Pairing of 12 active electrons in levels of a periodic 4×6 tight-binding lattice: quasi-spin bounds

Above three frozen levels, the model keeps six levels at ε = 0, 1, 2, 3, 4, 5 (in model units), with room for Ω = 6, 2, 6, 2, 2, 1 time-reversed pairs. All 12 electrons are paired (seniority 0). With p_j pairs in level j, and S₊ = Σ S_j₊ creating a pair in any state,
H = 2 p₂ + 4 p₃ + 6 p₄ + 8 p₅ + 10 p₆ − G S₊S₋, G = 0.6.
Bound the lowest energy E in this sector.

Bounds are rounded outwards (lower ones down, upper ones up), and the terms that go into them to the safe side. Gaps come from the printed numbers, unless stated otherwise.

The levels are quasi-spins 3, 1, 3, 1, 1, 1/2, with S_j₊S_j₋ = p_j(Ω_j − p_j + 1). The Fermi sea p = (6, 0, 0, 0, 0, 0) gives E ≤ 0 − 0.6·(6·1) = −3.6. The total quasi-spin is ≤ 19/2, so its Casimir gives S₊S₋ ≤ 6·14 = 84 and E ≥ 0 − 0.6·84 = −50.4. The state φ that attains 84 fills each level to 6/19, and has energy (6/19)·66 − 50.4 ≤ −29.55.

Cauchy–Schwarz. With weights w = 0.313, 0.14, 0.29, 0.117, 0.098, 0.042 of sum 1, S₊S₋ ≤ Σ S_j₊S_j₋/w_j, so H ≥ Σ f_j(p_j) with convex f_j:
f₁ = −(0.6/0.313) p(7 − p), increments −11.50, −7.67, −3.83, 0, 3.83, 7.67
f₂ = 2 p − (0.6/0.14) p(3 − p), increments −6.57, 2.00
f₃ = 4 p − (0.6/0.29) p(7 − p), increments −8.41, −4.28, −0.14, 4.00, 8.14, 12.28
f₄ = 6 p − (0.6/0.117) p(3 − p), increments −4.26, 6.00
f₅ = 8 p − (0.6/0.098) p(3 − p), increments −4.24, 8.00
f₆ = 10 p − (0.6/0.042) p(2 − p), increments −4.29
The 6 smallest increments end at −4.28 (next: −4.26) and give p = (2, 1, 2, 0, 0, 1), so E ≥ −19.17 − 6.572 − 12.69 + 0 + 0 − 4.286 ≥ −42.72.

Schur complement. The state φ draws 6 of 19 places without replacement, so its energy variance is (6·13/18)·[404/19 − (66/19)²] ≤ 39.853. Orthogonal to φ the quasi-spin is ≤ 17/2, so S₊S₋ ≤ 5·13 and H ≥ 0 − 0.6·65 = −39. With φ's energy rounded down, the lower root of (−29.558 − E)(−39 − E) = 39.853 gives E ≥ −42.17.

Two-level pieces. Write H as a sum of five pieces, each with one step of the spectrum and a share of G, so that E is at least the sum of their minima. With q pairs above level k, a piece is tridiagonal in q, for two quasi-spins that Perron–Frobenius makes maximal.
k | piece | quasi-spins | q | lowest ≥
1 | 2 q − 0.186 S₊S₋ | 3, 13/2 | 0 to 6 | −8.551
2 | 2 q − 0.192 S₊S₋ | 4, 11/2 | 0 to 6 | −10.368
3 | 2 q − 0.132 S₊S₋ | 7, 5/2 | 0 to 5 | −9.031
4 | 2 q − 0.084 S₊S₋ | 8, 3/2 | 0 to 3 | −6.105
5 | 2 q − 0.006 S₊S₋ | 9, 1/2 | 0 to 1 | −0.470
Piece 3 has diagonal (−7.128, −5.26, −2.864, 0.06, 3.512, 7.492) and off-diagonal −0.132·(√270, 20, √396, √288, √130). Shifted by 9.031, its pivots are 1.90, 1.30, 0.801, 0.478, 2.04, 15 > 0.
Piece 4 has diagonal (−5.544, −3.292, −0.704, 2.22) and off-diagonal −0.084·(√198, √240, √156). Shifted by 6.105, its pivots are 0.561, 0.323, 0.152, 1.1 > 0.
Piece 5 has diagonal (−0.468, 1.574) and off-diagonal −0.006·(√78). Shifted by 0.470, its pivots are 0.00200, 0.64 > 0.
Summing all five, E ≥ −34.53.

Barta. No off-diagonal element of H is positive, so E is at least the least local energy Hψ/ψ of any ψ > 0. With the amplitude Π x_j^p_j on each placement of the 6 pairs, Hψ/ψ = Σ 2ε_j p_j − G[6 + (Σ p_j/x_j)(Σ (Ω_j − p_j) x_j)]. For x = 1, 0.804, 0.684, 0.586, 0.517, 0.462, the five lowest of the 189 fillings p and the highest are
(0, 2, 4, 0, 0, 0): 20 − 0.6·(6 + 8.336·10.036) ≥ −33.80
(0, 0, 4, 2, 0, 0): 28 − 0.6·(6 + 9.261·10.472) ≥ −33.79
(0, 0, 1, 2, 2, 1): 42 − 0.6·(6 + 10.908·11.028) ≥ −33.78
(0, 2, 2, 2, 0, 0): 24 − 0.6·(6 + 8.825·10.232) ≥ −33.78
(0, 2, 3, 1, 0, 0): 22 − 0.6·(6 + 8.58002·10.134) ≥ −33.77
(3, 0, 0, 0, 2, 1): 26 − 0.6·(6 + 9.033·9.884) ≥ −31.17
So E ≥ −33.80.

The projected BCS state (S₁₊ + 0.83 S₂₊ + 0.69 S₃₊ + 0.58 S₄₊ + 0.5 S₅₊ + 0.44 S₆₊)⁶|0⟩/6! has a squared norm of about 1155, the t⁶ coefficient of (1 + t)⁶ (1 + 0.6889 t)² (1 + 0.4761 t)⁶ (1 + 0.3364 t)² (1 + 0.25 t)² (1 + 0.1936 t). It has ⟨p⟩ ≈ 2.74, 0.722, 1.66, 0.420, 0.326, 0.130 and, from unrounded values, Σ 2ε_j⟨p_j⟩ ≤ 14.5155 and ⟨S₊S₋⟩ ≥ 78.91718, so E ≤ 14.5155 − 0.6·78.91718 ≤ −32.8348. Barta's least and greatest local energies Hψ/ψ for a converged ψ > 0 (189 components, 20 ms) give −32.8371 ≤ E ≤ −32.8370, with ⟨p⟩ ≈ 2.75, 0.718, 1.66, 0.424, 0.329, 0.130. That upper bound is a gain of 29.237 on the sea, of which this projected state misses 0.0075%.

The column G = 0.6 gives the gap from each lower bound above to −32.8370, as a share of that gain. The other two use their own gains, and retuned, unrounded bounds.
method | G = 0.15 | G = 0.6 | G = 2.4 | time
Casimir | 788% | 60% | 12% | <1 ms
Cauchy–Schwarz | 69% | 34% | 28% | 70 ms
Schur | 723% | 32% | 0.39% | <1 ms
two-level pieces | 92% | 5.8% | 0.35% | 0.1 s
Barta | 110% | 3.3% | 0.16% | 30 ms